Building Bazley's bound for ¹A₁, ³B₁ and ¹B₁ in He₂H₃⁵⁺ (trigonal bipyramid, R = 1.5 bohr)

Two electrons move in the continuum around fixed nuclei: H(1) and H(2) are the poles of a trigonal bipyramid with every edge R, and He(1), He(2) and H(3) go round its equator, where R = 1.5. In atomic units Ĥ = h₁ + h₂ + 1/r₁₂, with h = −∇²/2 − 1/r_H(1) − 1/r_H(2) − 2/r_He(1) − 2/r_He(2) − 1/r_H(3). Energies omit the nuclear repulsion, 2·1/1.5 + 6·2/1.5 + 4/1.5 + 1/2.449 ≈ 12.408. The point group is C2v, with H(1) at (0, 1.22, 0.12), He(1) at (0.75, 0, −0.31) and H(3) at (0, 0, 0.99) and the others placed by symmetry. In each of the sectors ¹A₁ (totally symmetric), ³B₁ (transforming like x) and ¹B₁, the levels are E₀ ≤ E₁ ≤ …, with each multiplet counted once. Which configurations carry the lower bound on E₀?

Bounds are rounded outwards (lower ones down, upper ones up). Gaps and percentages come from the printed numbers.

The states of h below −1.13 are counted by the eigenvalues above 1 of its Birman–Schwinger kernel. Expanding that in 1925 Sturmians, with a bound on the rest, shows that eigenvalue number 30 is at most 0.956, so there are only 29: 12×a₁ + 7×b₁ + 7×b₂ + 3×a₂. Gaussian orbitals |i⟩ approximate those, and 4×a₁ + 2×b₂ + 2×b₁ + a₂ more, marked °, allow for correlation. Bounds on their residuals prove h ≥ Σ eᵢ|i⟩⟨i| − 1.13(1 − P), where P projects on all 38. These are the main ones used below, with their radius about the centre of charge, their mean inverse distance from each kind of centre (which shows where they sit) and their e:

orbital | √⟨r²⟩ | ⟨1/r_H(1)⟩ | ⟨1/r_He(1)⟩ | ⟨1/r_H(3)⟩ | e
1a₁ | 0.944 | 0.75 | 1.33 | 0.81 | −5.849
1b₁ | 1.13 | 0.65 | 1.48 | 0.67 | −4.738
1b₂ | 1.38 | 0.99 | 0.74 | 0.69 | −3.881
2a₁ | 1.31 | 0.69 | 0.82 | 1.28 | −3.868
3a₁ | 1.7 | 0.88 | 0.71 | 0.61 | −2.966
4a₁ | 1.9 | 0.55 | 0.71 | 0.58 | −2.678
5a₁ | 1.8 | 0.56 | 0.66 | 0.75 | −2.502
3b₁ | 2.4 | 0.43 | 0.60 | 0.42 | −2.159
7a₁ | 3.4 | 0.40 | 0.39 | 0.35 | −1.594
8a₁ | 2.9 | 0.41 | 0.48 | 0.44 | −1.571
7b₁ | 4.2 | 0.28 | 0.35 | 0.27 | −1.273
13a₁° | 2.5 | 0.63 | 0.76 | 0.64 | −0.862
9b₁° | 2.6 | 0.52 | 1.09 | 0.51 | −0.429

Without repulsion a configuration has its bare energy, the sum of its e. A state with an electron outside P is only known to lie above −5.849 − 1.13 = −6.979, a ceiling on every bound from these orbitals. Bazley's projection restores part of the repulsion: by Cauchy–Schwarz, 1/r₁₂ is at least the operator that is (Q r₁₂ Q)⁻¹ on a set Q of configurations and 0 elsewhere, so that replacement lowers every level. A bound is set either by an eigenvalue of the matrix inside Q or by something left outside. Q starts from the lowest configuration. Each later step adds the lowest one outside if that holds the bound down, and otherwise the one that gains most at that step. The first few give a certificate: with their bare energies D on a diagonal and a rounded matrix M ≥ Q r₁₂ Q, completing squares in D + M⁻¹ − x leaves as many negative ones as there are eigenvalues below x. That is done with the exact M⁻¹ and shown rounded, without terms under 0.0005, and rounding M and x can leave it a little below the table's row for the same configurations. The conclusions use each table's last row, and not these short certificates.

¹A₁ has 16·17/2 (a₁⊗a₁) + 9·10/2 (b₁⊗b₁) + 9·10/2 (b₂⊗b₂) + 4·5/2 (a₂⊗a₂) = 236 configurations. From above, 128 correlated Gaussians give −10.7106, which leaves 0.9874 to recover from bare (1a₁)².

added to Q | its bare energy | bound set by | E₀ ≥ | recovered
(1a₁)² | −5.849 − 5.849 = −11.698 | Q's matrix | −10.870 | 83.9%
(1b₁)² | −4.738 − 4.738 = −9.476 | Q's matrix | −10.839 | 87.0%
1a₁ 4a₁ | −5.849 − 2.678 = −8.527 | Q's matrix | −10.823 | 88.6%
1a₁ 3a₁ | −5.849 − 2.966 = −8.815 | Q's matrix | −10.815 | 89.4%
(2a₁)² | −3.868 − 3.868 = −7.736 | Q's matrix | −10.808 | 90.1%
(1b₂)² | −3.881 − 3.881 = −7.762 | Q's matrix | −10.802 | 90.7%
1a₁ 13a₁° | −5.849 − 0.862 = −6.711 | Q's matrix | −10.798 | 91.1%
all 236 |  | Q's matrix | −10.749 | 96.1%

For the first three, with x = −10.824:

rows of M | rows of M⁻¹, to four decimals | diagonal of D + M⁻¹ − x
1.207  −0.302  0.260 | 0.8930  0.1747  −0.0965 | 0.0190
−0.302  1.393  −0.273 | 0.1747  0.7727  0.0866 | 2.1207
0.260  −0.273  1.912 | −0.0965  0.0866  0.5485 | 2.8455

The quadratic form is about 2.845(v₃ − 0.034v₁ + 0.030v₂)² + 2.118(v₂ + 0.084v₁)² + 0.0008v₁². Outside Q nothing is below 1a₁ 2a₁ at −9.717, so E₀ ≥ −10.824, against the table's −10.823.

³B₁ has 16·9 (a₁⊗b₁) + 9·4 (b₂⊗a₂) = 180 configurations. From above, 256 correlated Gaussians give −9.9056, which leaves 0.6814 to recover from bare 1a₁ 1b₁.

added to Q | its bare energy | bound set by | E₀ ≥ | recovered
1a₁ 1b₁ | −5.849 − 4.738 = −10.587 | Q's matrix | −9.970 | 90.5%
1b₁ 4a₁ | −4.738 − 2.678 = −7.416 | Q's matrix | −9.952 | 93.2%
1a₁ 3b₁ | −5.849 − 2.159 = −8.008 | Q's matrix | −9.948 | 93.8%
1b₁ 13a₁° | −4.738 − 0.862 = −5.600 | Q's matrix | −9.945 | 94.2%
1b₁ 7a₁ | −4.738 − 1.594 = −6.332 | Q's matrix | −9.941 | 94.8%
1b₁ 8a₁ | −4.738 − 1.571 = −6.309 | Q's matrix | −9.939 | 95.1%
1a₁ 9b₁° | −5.849 − 0.429 = −6.278 | Q's matrix | −9.937 | 95.4%
all 180 |  | Q's matrix | −9.918 | 98.2%

For the first three, with x = −9.949:

rows of M | rows of M⁻¹, to four decimals | diagonal of D + M⁻¹ − x
1.620  −0.347  0.192 | 0.6433  0.0988  −0.0407 | 0.0053
−0.347  2.150  −0.266 | 0.0988  0.4868  0.0462 | 3.0198
0.192  −0.266  2.390 | −0.0407  0.0462  0.4268 | 2.3678

The quadratic form is about 3.020(v₂ + 0.033v₁ + 0.015v₃)² + 2.367(v₃ − 0.018v₁)² + 0.0013v₁². Outside Q nothing is below 1b₁ 2a₁ at −8.606, so E₀ ≥ −9.949, against the table's −9.948.

¹B₁ has 16·9 (a₁⊗b₁) + 9·4 (b₂⊗a₂) = 180 configurations. From above, 256 correlated Gaussians give −9.3862, which leaves 1.2008 to recover from bare 1a₁ 1b₁.

added to Q | its bare energy | bound set by | E₀ ≥ | recovered
1a₁ 1b₁ | −5.849 − 4.738 = −10.587 | Q's matrix | −9.603 | 81.9%
1a₁ 3b₁ | −5.849 − 2.159 = −8.008 | Q's matrix | −9.586 | 83.4%
1b₁ 3a₁ | −4.738 − 2.966 = −7.704 | Q's matrix | −9.571 | 84.6%
1b₁ 2a₁ | −4.738 − 3.868 = −8.606 | Q's matrix | −9.560 | 85.5%
1a₁ 9b₁° | −5.849 − 0.429 = −6.278 | Q's matrix | −9.550 | 86.4%
1a₁ 7b₁ | −5.849 − 1.273 = −7.122 | Q's matrix | −9.539 | 87.3%
1b₁ 5a₁ | −4.738 − 2.502 = −7.240 | Q's matrix | −9.534 | 87.7%
all 180 |  | Q's matrix | −9.463 | 93.6%

For the first three, with x = −9.573:

rows of M | rows of M⁻¹, to four decimals | diagonal of D + M⁻¹ − x
1.018  −0.230  −0.183 | 1.0252  0.1051  0.1065 | 0.0112
−0.230  2.375  −0.129 | 0.1051  0.4334  0.0398 | 1.9984
−0.183  −0.129  1.889 | 0.1065  0.0398  0.5424 | 2.4114

The quadratic form is about 2.411(v₃ + 0.044v₁ + 0.016v₂)² + 1.998(v₂ + 0.052v₁)² + 0.0012v₁². Outside Q nothing is below 1b₁ 2a₁ at −8.606, so E₀ ≥ −9.573, against the table's −9.571.

Taking out of the full Q every configuration with an orbital of one symmetry lowers the bounds by:

orbitals | ¹A₁ | ³B₁ | ¹B₁
a₁ | 0.949 (to bare (1a₁)²) | 0.669 (to bare 1a₁ 1b₁) | 1.124 (to bare 1a₁ 1b₁)
b₁ | 0.043 | 0.669 (to bare 1a₁ 1b₁) | 1.124 (to bare 1a₁ 1b₁)
b₂ | 0.013 | 0.003 | 0.015
a₂ | 0.002 | 0.003 | 0.015

The full bounds took 20 s. In the vector that attains each (uncertified), the slack comes from the projected repulsion and from replacing h by e. Those two parts reach from the unrounded bound up to that vector's own true energy, and so need not add up to the gap to the Gaussians' upper bound. That gap is also given relative to the ionization energy (the ion's ground energy, from a separate trial function, less this level's upper bound: −5.847 + 10.710 = 4.863 for ¹A₁, −5.847 + 9.905 = 4.058 for ³B₁, −5.847 + 9.386 = 3.539 for ¹B₁).

sector | leading weights | true − projected repulsion | ⟨h₁ + h₂⟩ − bare | gap
¹A₁ | (1a₁)² 0.979, (1b₁)² 0.012, 1a₁ 4a₁ 0.0027 | 0.9350 − 0.8937 = 0.0413 | 0.0037 | 0.0384 (0.79%)
³B₁ | 1a₁ 1b₁ 0.996, 1b₁ 4a₁ 0.0017, 1a₁ 3b₁ 0.00066 | 0.6659 − 0.6567 = 0.0092 | 0.0041 | 0.0124 (0.31%)
¹B₁ | 1a₁ 1b₁ 0.974, 1b₁ 2a₁ 0.0080, 1a₁ 3b₁ 0.0060 | 1.1398 − 1.0541 = 0.0857 | 0.0062 | 0.0768 (2.2%)